Raising a lower bound one operator at a time: 4 electrons in 4 orbitals of Cr(OH)₄

Cr(OH)₄, tetrahedral at the metal. Bond lengths in Å: Cr–O6 1.82. We keep 4 electrons in 4 localized ROHF/def2-SVP orbitals of the triplet, and freeze the other 56. Filled in the mean field: 1 = σ(Cr–O6). Half filled: 2 = dz²(Cr), 3 = dxy(Cr). Empty: 4 = σ*(Cr–O6).

Let a_p and b_p remove an up and a down electron from orbital p, and E_pq = a_p†a_q + b_p†b_q. Then H = Σ h_pq E_pq + ½ Σ (pq|rs) (E_pq E_rs − δ_qr E_ps) is defined by these rounded integrals, with h_pq = h_qp and (pq|rs) = (qp|rs) = (rs|pq). Any others are set to zero. That can drop small repulsion integrals. With that and the rounding, this H is only a model of the active space. Energies are in millihartree.
h11 = −2315, h22 = −2238, h33 = −2222, h44 = −2037, h12 = 14, h14 = −138, h24 = −16
(11|11) = 757, (11|22) = 390, (11|33) = 396, (11|44) = 454, (22|22) = 839, (22|33) = 754, (22|44) = 664, (33|33) = 815, (33|44) = 666, (44|44) = 635
(12|12) = 5, (13|13) = 5, (14|14) = 104, (23|23) = 37, (24|24) = 26, (34|34) = 21
(11|12) = 8, (11|14) = −119, (11|24) = −4, (22|12) = −11, (22|14) = 133, (22|24) = 12, (33|12) = −10, (33|14) = 132, (33|24) = 14, (44|12) = −6, (44|14) = 88, (44|24) = 8
(12|14) = −8, (12|24) = 8, (13|23) = −3, (13|34) = 7, (14|24) = 4

E₀ is the lowest energy of this finite-basis H for N↑ = 3 up and N↓ = 1 down electrons. Write u_p = a_p†a_p and d_p = b_p†b_p for the occupations. ⟨H⟩ is linear in the moments, the expectation values of normal-ordered products, which make up the reduced density matrices (RDMs). As H is real, we can take the state to be real, so that a product and its adjoint have the same moment. Minimizing ⟨H⟩ over all values of the moments that meet a chosen set of necessary conditions is a semidefinite program, and gives a lower bound (the variational 2-RDM method, or bootstrap).

The N-representability conditions that we impose are:
- Sum rules: ⟨(N↑ − 3)X⟩ = ⟨(N↓ − 1)X⟩ = 0, where X is 1, a_p†a_q or b_p†b_q.
- Box bounds: a product of occupations has a moment between 0 and 1, and any other moment is within ±0.5.
- ⟨A†A⟩ ≥ 0 for each single operator A that is a product of one or two creators or annihilators.
- The square O†O has ⟨O†O⟩ ≥ 0 for every real combination O of the operators in a chosen basis, so that their moment matrix ⟨A†B⟩ is positive semidefinite. It has a block for each way of changing N↑ and N↓: a†a (with b†b and 1), a†b, b†a, aa, ba, bb, a†a†, a†b†, b†b†, a, b, a† and b†. Complete blocks give the P (pair), Q (hole pair) and G (particle–hole) conditions.

This H is small enough to diagonalize, so we do that first. To make a trial state, we take the main kets of the exact lowest state, and optimize and round their amplitudes. This trial state, which we don't normalize, gives an upper bound. In its kets, pq creates the singlet pair a_p†b_q† + a_q†b_p†, pp creates a_p†b_p†, and a lone p creates a_p†.
ψ = 500|11 2 3⟩ − 39|44 2 3⟩ + 20|12 3 4⟩ − 9|11 3 4⟩ + 9|23 1 4⟩ + 3|14 2 3⟩ + 3|22 3 4⟩
Its energy is U ≈ −6062.738, and its correlation energy, counted from its first ket, is 8.7. The orbitals hold 1.98, 1.00, 1.00 and 0.02 electrons. By the gap we mean U minus the lower bound, and by a gain or loss a rise or fall of the lower bound. We also solve with complete blocks beforehand, and use that bound and E₀ to judge our progress and decide when to stop.

We start with the operators that act only within orbitals {1, 4} or {2, 3}:
Complete blocks: a, b, a†, b†
Block a†a: 1, u1, a1†a4, u2, a2†a3, a3†a2, u3, a4†a1, u4, d1, b1†b4, d2, b2†b3, b3†b2, d3, b4†b1, d4
Block a†b: a1†b1, a1†b4, a2†b2, a2†b3, a3†b2, a3†b3, a4†b1, a4†b4
Block b†a: b1†a1, b1†a4, b2†a2, b2†a3, b3†a2, b3†a3, b4†a1, b4†a4
Block aa: a4a1, a3a2
Block ba: b1a1, b4a1, b2a2, b3a2, b2a3, b3a3, b1a4, b4a4
Block bb: b4b1, b3b2
Block a†a†: a1†a4†, a2†a3†
Block a†b†: a1†b1†, a1†b4†, a2†b2†, a2†b3†, a3†b2†, a3†b3†, a4†b1†, a4†b4†
Block b†b†: b1†b4†, b2†b3†
The bound is then −6238.8.

At each step we look for single operators or small groups that would rule out the current minimizer, and shortlist them, mainly by cheap estimates that use ψ. We try each candidate by solving again, and keep the one that raises the bound most per operator. Those that we show or work through are picked afterwards: the winner, and a sample that favours large gains and violations. Choices are made before rounding, and ties or very near ties are broken arbitrarily. Gains, losses and computed bounds follow from the rounded gaps, so a very small gain or loss shows as zero. Moments, matrix entries, weights and other diagnostics are each rounded from unrounded values, so they can disagree in the last digits, or show as zero when small. Numbers are computed in floating point unless they are called proved. Proved bounds are rounded outwards, and the windows between them come from the printed numbers, as do percentages. By the minimizer we mean the optimal moments, taken near their analytic centre if they aren't unique.

The dual solution is a certificate: it writes ⟨H⟩ as the bound plus nonnegative terms, such as weighted squares. A term's slack is its value in ψ, so the slacks add up to the gap and show where the bound, or ψ, falls short. In a tight certificate, an operator's square can therefore have a large weight only if the operator nearly annihilates ψ. A certificate's split into squares isn't unique, so squares that we quote in different places can come from different splits.

Step 1. The gap is 176.1. We try 52 candidates, and show 8.
Slack in each block or other part of the certificate, leaving out any that rounds to zero: box bounds 176.
Terms with most slack, taking at most one from each block: 28(0.5 + ⟨u1b1†b2⟩) has 14; 28(0.5 + ⟨d1a1†a2⟩) has 14; 24(0.5 − ⟨u1b2†b4⟩) has 12.
(a) The minimizer has ⟨d2a1†a2⟩ = 0.5 (0.00 in ψ; coefficient −22 in ⟨H⟩, counting every term with this moment), ⟨u1d2⟩ = 0.00 and ⟨u2d2⟩ = 0. For O = b2a1 − b2a2,
⟨O†O⟩ = ⟨u1d2⟩ + ⟨u2d2⟩ − 2⟨d2a1†a2⟩ = 0.00 + 0.00 − 1.00 = −1.00, against less than 0.01 in ψ.
Adding b2a1 would constrain ⟨u1b1†b2⟩, ⟨u1b2†b4⟩, ⟨a1†b2†b1a4⟩, ⟨d2a1†a2⟩ and 2 more, whose box-bound terms have slack 14 + 12 + 8 + 5 + 7 = 46. It gains 50.3.
(b) The minimizer has ⟨u1b1†b2⟩ = −0.5 (0.00 in ψ; coefficient 16 in ⟨H⟩), ⟨d1⟩ = 0.99, ⟨d2⟩ = 0.00, ⟨u1d1⟩ = 0.99 and ⟨b1†b2⟩ = 0.03. For O = a1†b1 − a1†b2,
⟨O†O⟩ = [⟨d1⟩ − ⟨u1d1⟩] + [⟨d2⟩ − ⟨u1d2⟩] − 2[⟨b1†b2⟩ − ⟨u1b1†b2⟩] = 0.00 + 0.00 − 1.06 = −1.06, against less than 0.01 in ψ.
Adding a1†b2 would constrain ⟨u1b1†b2⟩, ⟨u1b2†b4⟩, ⟨a1†b1†b2a4⟩, ⟨d2a1†a2⟩ and 2 more, whose box-bound terms have slack 14 + 12 + 8 + 5 + 7 = 46. It gains 54.0.
Gains from other candidates: a2†a4 → 42.7; b2†b1 → 33.9; b2†b4 → 42.3; b1†a2 → 52.0; a1†b2† → 53.4; a2†b1† → 53.4.
We keep a1†b2, which moves an electron from dz²(Cr) to σ(Cr–O6) and flips its spin. Since a1†b2 puts an electron into the nearly full σ(Cr–O6), it nearly annihilates ψ, and its square averages to about 0 there. The new certificate has a1†b2 in the square of a1†b2 + 0.006 a4†b1 + …, with weight 1374, and its cross terms with a1†b2 supply all of the coefficient −16 of ⟨a1†b1†b2a4⟩ in ⟨H⟩.

Step 2. The gap is 122.1. We try 49 candidates, and show 12.
Terms with most slack: 28(0.5 + ⟨d1a1†a2⟩) has 14; 24(0.5 − ⟨d1a2†a4⟩) has 12.
(a) The minimizer has ⟨a2†b4†b1a4⟩ = −0.5 (0.00 in ψ; coefficient 8 in ⟨H⟩), ⟨a1†b2†b1a4⟩ = 0.5 (0.00 in ψ; coefficient −16 in ⟨H⟩), ⟨d1a2†a4⟩ = 0.5 (0.02 in ψ; coefficient −8 in ⟨H⟩), ⟨u1d2⟩ = 0.00, ⟨u2d1⟩ = 0.99, ⟨u2d4⟩ = 0.01, ⟨u4d1⟩ = 0.00, ⟨u2b1†b4⟩ = 0.00, ⟨a1†b2†b1a2⟩ = 0.00 and ⟨a1†b2†b4a2⟩ = 0.00. For O = b1a4 − 0.6 b2a1 + 0.6 b4a2 − 0.3 b1a2,
⟨O†O⟩ = ⟨u4d1⟩ + 0.36⟨u1d2⟩ + 0.36⟨u2d4⟩ + 0.09⟨u2d1⟩ − 1.2⟨a1†b2†b1a4⟩ + 1.2⟨a2†b4†b1a4⟩ − 0.6⟨d1a2†a4⟩ − 0.72⟨a1†b2†b4a2⟩ + 0.36⟨a1†b2†b1a2⟩ − 0.36⟨u2b1†b4⟩ = 0.09 (diagonal) − 1.50 (cross terms) = −1.41, against 0.08 in ψ.
Adding b2a1, b1a2 and b4a2 would constrain ⟨d1a1†a2⟩, ⟨d1a2†a4⟩, ⟨a1†b4†b1a2⟩, ⟨a1†b2†b1a4⟩ and 7 more, whose box-bound terms have slack 14 + 12 + 8 + 8 + 27 = 69. They gain 61.2, and separately they gain 15.1, 31.0 and 14.6.
(b) The minimizer has ⟨u2b1†b2⟩ = 0.5 (0.00 in ψ; coefficient −22 in ⟨H⟩), ⟨u2⟩ = 1.00, ⟨d1⟩ = 0.99, ⟨d2⟩ = 0.00, ⟨u2d2⟩ = 0.00 and ⟨b1†b2⟩ = −0.03. For O = a2†b1† − a2†b2†,
⟨O†O⟩ = [1 − ⟨u2⟩ − ⟨d1⟩ + ⟨u2d1⟩] + [1 − ⟨u2⟩ − ⟨d2⟩ + ⟨u2d2⟩] − 2[⟨u2b1†b2⟩ − ⟨b1†b2⟩] = 0.00 + 0.00 − 1.06 = −1.06, against less than 0.01 in ψ.
Adding a2†b1† would constrain ⟨d1a1†a2⟩, ⟨d1a2†a4⟩, ⟨a1†b4†b1a2⟩, ⟨a2†b1†b4a4⟩ and 2 more, whose box-bound terms have slack 14 + 12 + 8 + 4 + 4 = 42. It gains 45.9.
(c) The minimizer has ⟨d3b1†b2⟩ = −0.5 (0.00 in ψ; coefficient −14 in ⟨H⟩), ⟨d3⟩ = 0.00 and ⟨d1d2⟩ = 0. For O = b1†b2 + d3,
⟨O†O⟩ = [⟨d2⟩ − ⟨d1d2⟩] + ⟨d3⟩ + 2⟨d3b1†b2⟩ = 0.00 + 0.00 − 1.00 = −1.00, against less than 0.01 in ψ.
Adding b1†b2 would constrain ⟨a1†b2†b1a4⟩, ⟨d1b2†b4⟩, ⟨u4b1†b2⟩, ⟨d3b1†b2⟩ and 2 more, whose box-bound terms have slack 8 + 5 + 4 + 2 + 2 = 21. It gains 26.1.
Gains from other candidates: a2†a1 → 41.8; a2†a4 → 42.8; a3†a1 → 6.0; a4†a2 → 37.1; b2†b1 → 9.6; a2†b1 → 43.2; a4†b2 → 23.7; b1†a2 → 44.3; b4†a2 → 15.2.
We keep a2†b1†, which puts a pair into σ(Cr–O6) and dz²(Cr). Since a2†b1† puts an electron into the nearly full σ(Cr–O6), it nearly annihilates ψ, and its square averages to only 0.0005 there. The new certificate has a2†b1† in the square of a2†b1† + 0.18 a1†b1† − 0.16 a4†b1† − 0.08 a1†b4† + …, with weight 102, and its cross terms with a2†b1† supply all of the coefficient −16 of ⟨a1†b4†b1a2⟩ in ⟨H⟩.

In tables, O combines the new operators, and perhaps some already in the basis, so that its square has a negative average at the minimizer.

Step 3. The gap is 76.2. We try 47 candidates, and show 7.
Terms with most slack: 16(0.5 − ⟨a1†b2†b1a4⟩) has 8; 16(0.5 − ⟨a1†b1†b4a2⟩) has 8; 12(0.5 − ⟨u1a2†a4⟩) has 6.
The off-diagonal moments that lower the minimizer's energy most, relative to ψ, are ⟨u3a2†a4⟩ = −0.5 (0.02 in ψ; coefficient 28 in ⟨H⟩), ⟨d3a2†a4⟩ = −0.5 (0.00 in ψ; coefficient 28 in ⟨H⟩) and ⟨d3b2†b4⟩ = −0.5 (0.00 in ψ; coefficient 28 in ⟨H⟩).
The minimizer has ⟨a2†b3†b1a3⟩ = 0.5 (0.00 in ψ; coefficient −6 in ⟨H⟩), ⟨u2⟩ = 1.00, ⟨d1⟩ = 0.99, ⟨u2u3⟩ = 1.00 and ⟨d1d3⟩ = 0. For O = a3†a2 − 0.4 b3†b1,
⟨O†O⟩ = [⟨u2⟩ − ⟨u2u3⟩] + 0.16[⟨d1⟩ − ⟨d1d3⟩] − 0.8⟨a2†b3†b1a3⟩ = 0.00 + 0.16 − 0.40 = −0.24, against 0.16 in ψ.
Adding b3†b1 would constrain ⟨a2†b3†b1a3⟩ and ⟨d3b1†b2⟩, whose box-bound terms have slack 3 + 1 = 4. It gains 5.7.
Other candidates:
add | O | ⟨O†O⟩ | in ψ | gain
a2†a4 | a2†a4 + d3 | −1.0 | <0.01 | 23.0
b1†b2 | b1†b2 + d3 | −1.0 | <0.01 | 25.0
b2†b4 | b2†b4 + d3 | −1.0 | 0.01 | 22.8
b4†b2 | d3 + b4†b2 | −1.0 | <0.01 | 22.9
a4†b2 | a4†b2 + a4†b4 | −1.0 | <0.01 | 19.7
b2†a4 | b1†a1 + b2†a4 | −1.0 | 0.01 | 19.2
We keep b1†b2, which moves an electron from dz²(Cr) to σ(Cr–O6). The new certificate has b1†b2 in the square of b1†b4 − 0.8 a1†a4 − 0.43 d2 + 0.35 b1†b2 + …, with weight 29, and its cross terms with b1†b2 supply all of the coefficient −16 of ⟨a1†b2†b1a4⟩ in ⟨H⟩.

Step 4. The gap is 51.2. We try 45 candidates, and show 13.
Slack by part: box bounds 51.
Terms with most slack: 16(0.5 − ⟨a1†b1†b4a2⟩) has 8; 12(0.5 − ⟨u1a2†a4⟩) has 6; 7.9(0.5 + ⟨u3a2†a4⟩) has 4.1.
(a) The minimizer has ⟨d3a1†a2⟩ = 0.50 (0.00 in ψ; coefficient −20 in ⟨H⟩), ⟨u2⟩ = 1.00, ⟨d3⟩ = 0.00 and ⟨u1u2⟩ = 0.99. For O = a1†a2 − d3,
⟨O†O⟩ = [⟨u2⟩ − ⟨u1u2⟩] + ⟨d3⟩ − 2⟨d3a1†a2⟩ = 0.01 + 0.00 − 1.00 = −0.99, against 0.01 in ψ.
Adding a1†a2 would constrain ⟨a1†b1†b4a2⟩, ⟨u1a2†a4⟩, ⟨d4a1†a2⟩ and ⟨u3a1†a2⟩, whose box-bound terms have slack 8 + 6 + 4 + 3 = 21. It gains 23.7.
(b) The minimizer has ⟨d4a1†a2⟩ = −0.5 (0.00 in ψ; coefficient −12 in ⟨H⟩), ⟨u1d4⟩ = 0.00 and ⟨u2d4⟩ = 0.01. For O = b4a1 + b4a2,
⟨O†O⟩ = ⟨u1d4⟩ + ⟨u2d4⟩ + 2⟨d4a1†a2⟩ = 0.00 + 0.01 − 1.00 = −0.99, against 0.01 in ψ.
Adding b4a2 would constrain ⟨a1†b1†b4a2⟩, ⟨a2†b4†b1a4⟩, ⟨d4a1†a2⟩ and ⟨d4a2†a4⟩, whose box-bound terms have slack 8 + 4 + 4 + 4 = 20. It gains 18.9.
(c) The minimizer has ⟨u3b2†b4⟩ = −0.5 (0.00 in ψ; coefficient 28 in ⟨H⟩), ⟨u3d2⟩ = 0.00 and ⟨u3d4⟩ = 0.01. For O = b2a3 + b4a3,
⟨O†O⟩ = ⟨u3d2⟩ + ⟨u3d4⟩ + 2⟨u3b2†b4⟩ = 0.00 + 0.01 − 1.00 = −0.99, against 0.01 in ψ.
Adding b4a3 would constrain ⟨u3b2†b4⟩, whose box-bound term has slack 2. It gains 2.0.
Gains from other candidates: a2†a1 → 23.4; a2†a4 → 23.0; a3†a4 → 9.9; a4†a2 → 17.6; a1†b3 → 7.0; a2†b1 → 15.0; a2†b4 → 8.2; a4a2 → 3.0; b2a1 → 7.1; a2†b4† → 19.9.
We keep a1†a2, which moves an electron from dz²(Cr) to σ(Cr–O6).

Step 5. The gap is 27.52. We try 46 candidates, and show 8.
Slack by part: box bounds 26.0, a†a 1.4, a† 0.1.
Terms with most slack: 8.0(0.5 − ⟨u4b2†b4⟩) has 4.0; 8.0(0.5 + ⟨a2†b4†b1a4⟩) has 4.0.
Off the diagonal, the energy is lowered most by ⟨d3a2†a4⟩ = −0.5 (0.00 in ψ; coefficient 28 in ⟨H⟩), ⟨u3b2†b4⟩ = −0.5 (0.00 in ψ; coefficient 28 in ⟨H⟩) and ⟨a2†b4†b1a4⟩ = −0.5 (0.00 in ψ; coefficient 8 in ⟨H⟩).
The minimizer has ⟨d3a2†a4⟩ = −0.5 (0.00 in ψ; coefficient 28 in ⟨H⟩), ⟨u2⟩ = 1.00, ⟨u4⟩ = 0.01, ⟨u2d3⟩ = 0.00, ⟨u4d3⟩ = 0.00 and ⟨a2†a4⟩ = 0.02. For O = b3†a4 − 0.4 b3†a2,
⟨O†O⟩ = [⟨u4⟩ − ⟨u4d3⟩] + 0.16[⟨u2⟩ − ⟨u2d3⟩] − 0.8[⟨a2†a4⟩ − ⟨d3a2†a4⟩] = 0.01 + 0.16 − 0.42 = −0.25, against 0.15 in ψ.
Adding b3†a4 would constrain ⟨d3a2†a4⟩, whose box-bound term has slack 2.0. It gains 1.62.
Other candidates:
add | O | ⟨O†O⟩ | in ψ | gain
a2†a4 | a2†a4 + d3 | −1.0 | <0.01 | 11.15
b2†b4 | u4 − b2†b4 | −1.0 | 0.02 | 9.98
b4†b2 | a1†a4 + b4†b2 | −1.0 | 0.01 | 10.04
a3†b4 | a3†b2 − a3†b4 | −1.0 | 0 | 2.01
a4†b2 | a4†b2 + a4†b4 | −1.0 | <0.01 | 8.00
b2†a4 | b2†a4 + b4†a4 | −1.0 | 0.01 | 7.81
b2a4 | b2a4 − b4a4 | −1.0 | 0.01 | 4.02
We keep a2†a4, which moves an electron from σ*(Cr–O6) to dz²(Cr). The new certificate has a2†a4 in the square of u1 − 0.79 a2†a4 − 0.04 b1†b4 − 1.71 + …, with weight 130, and its cross terms with a2†a4 supply all of the coefficient 8 of ⟨a2†b4†b1a4⟩ in ⟨H⟩.

Step 6. The gap is 16.37. We try 43 candidates, and show 6.
Slack by part: box bounds 16.0, a†a 0.3, a†b 0.1.
Off the diagonal, the energy is lowered most by ⟨u3b2†b4⟩ = −0.5 (0.00 in ψ; coefficient 28 in ⟨H⟩), ⟨a1†b2†b4a4⟩ = −0.5 (0.00 in ψ; coefficient 8 in ⟨H⟩) and ⟨a1†b2†b3a3⟩ = 0.5 (0.00 in ψ; coefficient −6 in ⟨H⟩).
The minimizer has ⟨a1†b2†b3a3⟩ = 0.5 (0.00 in ψ; coefficient −6 in ⟨H⟩), ⟨u1⟩ = 0.99, ⟨u3⟩ = 1.00, ⟨d2⟩ = 0.00, ⟨d3⟩ = 0.00, ⟨u1d2⟩ = 0.00 and ⟨u3d3⟩ = 0. For O = a1†b2† − a3†b3†,
⟨O†O⟩ = [1 − ⟨u1⟩ − ⟨d2⟩ + ⟨u1d2⟩] + [1 − ⟨u3⟩ − ⟨d3⟩ + ⟨u3d3⟩] − 2⟨a1†b2†b3a3⟩ = 0.01 + 0.00 − 1.00 = −0.99, against 0.01 in ψ.
Adding a1†b2† would constrain ⟨a1†b2†b4a4⟩ and ⟨a1†b2†b3a3⟩, whose box-bound terms have slack 4.0 + 3.0 = 7.0. It gains 6.97.
Other candidates:
add | O | ⟨O†O⟩ | in ψ | gain
b2†b4 | u4 − b2†b4 | −1.0 | 0.02 | 9.99
b4†b2 | a1†a4 + b4†b2 | −1.0 | 0.01 | 10.06
a4†b2 | a4†b2 + a4†b4 | −1.0 | <0.01 | 8.03
b2†a4 | b2†a4 + b4†a4 | −1.0 | 0.01 | 7.74
b1a3 | b3a2 − 0.4 b1a3 | −0.24 | 0.16 | 2.85
We keep b4†b2, which moves an electron from dz²(Cr) to σ*(Cr–O6).

Step 7. The gap is 6.31. We try 37 candidates, and show 11.
(a) The minimizer has ⟨a1†b2†b3a3⟩ = 0.5 (0.00 in ψ; coefficient −6 in ⟨H⟩), ⟨u1⟩ = 0.99, ⟨u3⟩ = 1.00, ⟨d2⟩ = 0.00, ⟨d3⟩ = 0.00, ⟨u1d2⟩ = 0.00 and ⟨u3d3⟩ = 0. For O = a1†b2† − a3†b3†,
⟨O†O⟩ = [1 − ⟨u1⟩ − ⟨d2⟩ + ⟨u1d2⟩] + [1 − ⟨u3⟩ − ⟨d3⟩ + ⟨u3d3⟩] − 2⟨a1†b2†b3a3⟩ = 0.01 + 0.00 − 1.00 = −0.99, against 0.01 in ψ.
Adding a1†b2† would constrain ⟨a1†b2†b3a3⟩, whose box-bound term has slack 3.0. It gains 3.00.
(b) The minimizer has ⟨a2†b3†b1a3⟩ = 0.5 (0.00 in ψ; coefficient −6 in ⟨H⟩), ⟨d1⟩ = 0.99 and ⟨u2d1⟩ = 0.99. For O = a2†b1 + a3†b3,
⟨O†O⟩ = [⟨d1⟩ − ⟨u2d1⟩] + [⟨d3⟩ − ⟨u3d3⟩] − 2⟨a2†b3†b1a3⟩ = 0.00 + 0.00 − 1.00 = −1.00, against 0 in ψ.
Adding a2†b1 would constrain ⟨a2†b3†b1a3⟩, whose box-bound term has slack 3.0. It gains 3.26.
(c) The minimizer has ⟨u1d3⟩ = 0.00 and ⟨u3d2⟩ = 0.00. For O = a1†b3 + a3†b2,
⟨O†O⟩ = [⟨d3⟩ − ⟨u1d3⟩] + [⟨d2⟩ − ⟨u3d2⟩] − 2⟨a1†b2†b3a3⟩ = 0.00 + 0.00 − 1.00 = −1.00, against 0 in ψ.
Adding a1†b3 would constrain ⟨a1†b2†b3a3⟩, whose box-bound term has slack 3.0. It gains 3.03.
Gains from other candidates: a3†a1 → 3.00; b1†b3 → 3.00; b3†b1 → 2.82; b1†a2 → 2.88; b2a1 → 3.03; b1a3 → 2.87; a2†b4† → 0.22; a3†b1† → 3.00.
We keep a2†b1, which moves an electron from σ(Cr–O6) to dz²(Cr) and flips its spin.

Step 8. The gap is 3.05. We try 32 candidates, and show 4.
(a) The minimizer has ⟨a1†b2†b3a3⟩ = 0.5 (0.00 in ψ; coefficient −6 in ⟨H⟩), ⟨u1⟩ = 0.99, ⟨u3⟩ = 1.00, ⟨d2⟩ = 0.00, ⟨d3⟩ = 0.00, ⟨u1d2⟩ = 0.00 and ⟨u3d3⟩ = 0. For O = a1†b2† − a3†b3†,
⟨O†O⟩ = [1 − ⟨u1⟩ − ⟨d2⟩ + ⟨u1d2⟩] + [1 − ⟨u3⟩ − ⟨d3⟩ + ⟨u3d3⟩] − 2⟨a1†b2†b3a3⟩ = 0.01 + 0.00 − 1.00 = −0.99, against 0.01 in ψ.
Adding a1†b2† would constrain ⟨a1†b2†b3a3⟩, whose box-bound term has slack 3.00. It gains 3.02.
(b) For O = b2a1 − b3a3,
⟨O†O⟩ = ⟨u1d2⟩ + ⟨u3d3⟩ − 2⟨a1†b2†b3a3⟩ = 0.00 + 0.00 − 1.00 = −1.00, against less than 0.01 in ψ.
Adding b2a1 would constrain ⟨a1†b2†b3a3⟩, whose box-bound term has slack 3.00. It gains 3.01.
Gains from other candidates: a3†a1 → 3.00; a1†b3 → 3.00.
We keep a1†b2†, which puts a pair into σ(Cr–O6) and dz²(Cr).

With 8 operators added, the bound is −6062.772 and the gap is 0.034. We stop here, because little is left to gain in this way.

If a square averages to −v at the minimizer, forcing it up to zero should raise the bound by about kv²/2, where k is its stiffness. A new operator often gains more than that, since it allows other squares too. One extra solve gives the stiffness of every square: 1/k = gᵀ(∇²Φ)⁻¹g, where g is the gradient of that average with respect to the independent moments, and Φ = −μ Σ log det is the interior-point solver's barrier, summed over the blocks and scalar inequalities, at the central path's point with μ = gap/200. These estimates can be a poor guide, so we leave them out at steps where box bounds account for much of the gap, and out of a step's table, or its set of worked examples, if that has an estimate far above the gap.

To judge what completing one block would gain, we can add up kv²/2 over the negative eigenvectors that it would have at the last minimizer:
block | lowest eigenvalue | Σ kv²/2 | gain
a†a | −0.00022 | 0.005 | 0.011
a†b | −0.00024 | <0.001 | 0.011
b†a | −0.0000092 | <0.001 | 0.000
aa | 0.0008 | 0 | 0.000
ba | −0.00015 | <0.001 | 0.011
bb | −0.00012 | 0.006 | 0.007
a†a† | −0.00024 | 0.003 | 0.002
a†b† | −0.00016 | <0.001 | 0.010
b†b† | 0.0008 | 0 | 0.000
Completing every block, which gives all of P, Q and G, would leave a gap of 0.023. Adding the T1 and T2 conditions as well, ⟨O†O + OO†⟩ ≥ 0 for every cubic O, would leave 0.023.

A cheaper search takes the candidate with the highest score per operator at each step, without trying the others. Let −v be the lowest eigenvalue that the candidate's block would have at the minimizer, and s the average in ψ of that eigenvector's square. From the same start, each score picks up to 8 operators, and stops sooner if it finds no candidate that fits. These are its picks, and the gap after each:
By the violation v: b2†b4 → 133.8; a2†a4 → 91.0; a2†a1 → 51.7; b1†b2 → 12.54; a3†a1 → 6.54; b1†b3 → 0.544; a1†b2 → 0.200; a4†b2 → 0.115.
By the relative violation v/(v + s): a1†b3 → 169.1; a3†b1 → 162.4; a3†b4 → 156.4; a4†b3 → 150.4; b2b1 → 140.4; b3b1 → 137.4; a1†a2† → 128.4; a1†a3† → 125.4.
By their product v²/(v + s): b2†b4 → 133.8; a2†a4 → 91.0; a2†a1 → 51.7; b1†b2 → 12.54; a3†a1 → 6.54; b1†b3 → 0.544; a1†b2 → 0.200; a4†b2 → 0.115.
The search above left 0.034 after 8 operators.

The sum-of-squares certificate for the conditions that we chose, rounded to rational numbers and verified in exact arithmetic, proves E₀ ≥ −6062.772. These are some of its main squares:
weight | operator | slack
641 | a1†b4 + 0.09 a1†b1 − 0.07 a4†b1 − 0.07 a1†b2 + … | 0.0001
471 | a1†b1† − 0.54 a4†b1† − 0.36 a1†b4† + 0.16 a2†b2† + … | 0.001
375 | a1†b4† + 0.23 a2†b2† + 0.13 a2†b1† − 0.12 a1†b2† + … | 0.006
303 | b1†b4 − 0.53 b4†b2 − 0.19 d1 + 0.27 + … | 0.011
157 | u1 + 0.99 d4 + 0.83 d2 − 2.55 + … | 0.002
45 | b4a4 + 0.11 b1a4 + 0.07 b1a1 + … | 0.0003
To see why a1†b4 and a4†b1 go together, note that a1†b4|44 2 3⟩ = −a4†b1|11 2 3⟩. These kets have amplitudes −39 and 500 in ψ, so they cancel in a1†b4 − 0.078 a4†b1. Its square averages to 0 in ψ, against 0.0060 for a1†b4 alone.
Note that b4a4|44 2 3⟩ = b1a1|11 2 3⟩. These kets have amplitudes −39 and 500 in ψ, so they cancel in b4a4 + 0.078 b1a1. Its square averages to 0.000002 in ψ, against 0.0060 for b4a4 alone.

With the trial state, we have proved −6062.772 ≤ E₀ ≤ −6062.737, a window of 0.035, or 0.40% of ψ's correlation energy. Our earlier diagonalization gave E₀ ≈ −6062.761, so the lower bound is off by 0.011 and the upper by 0.024.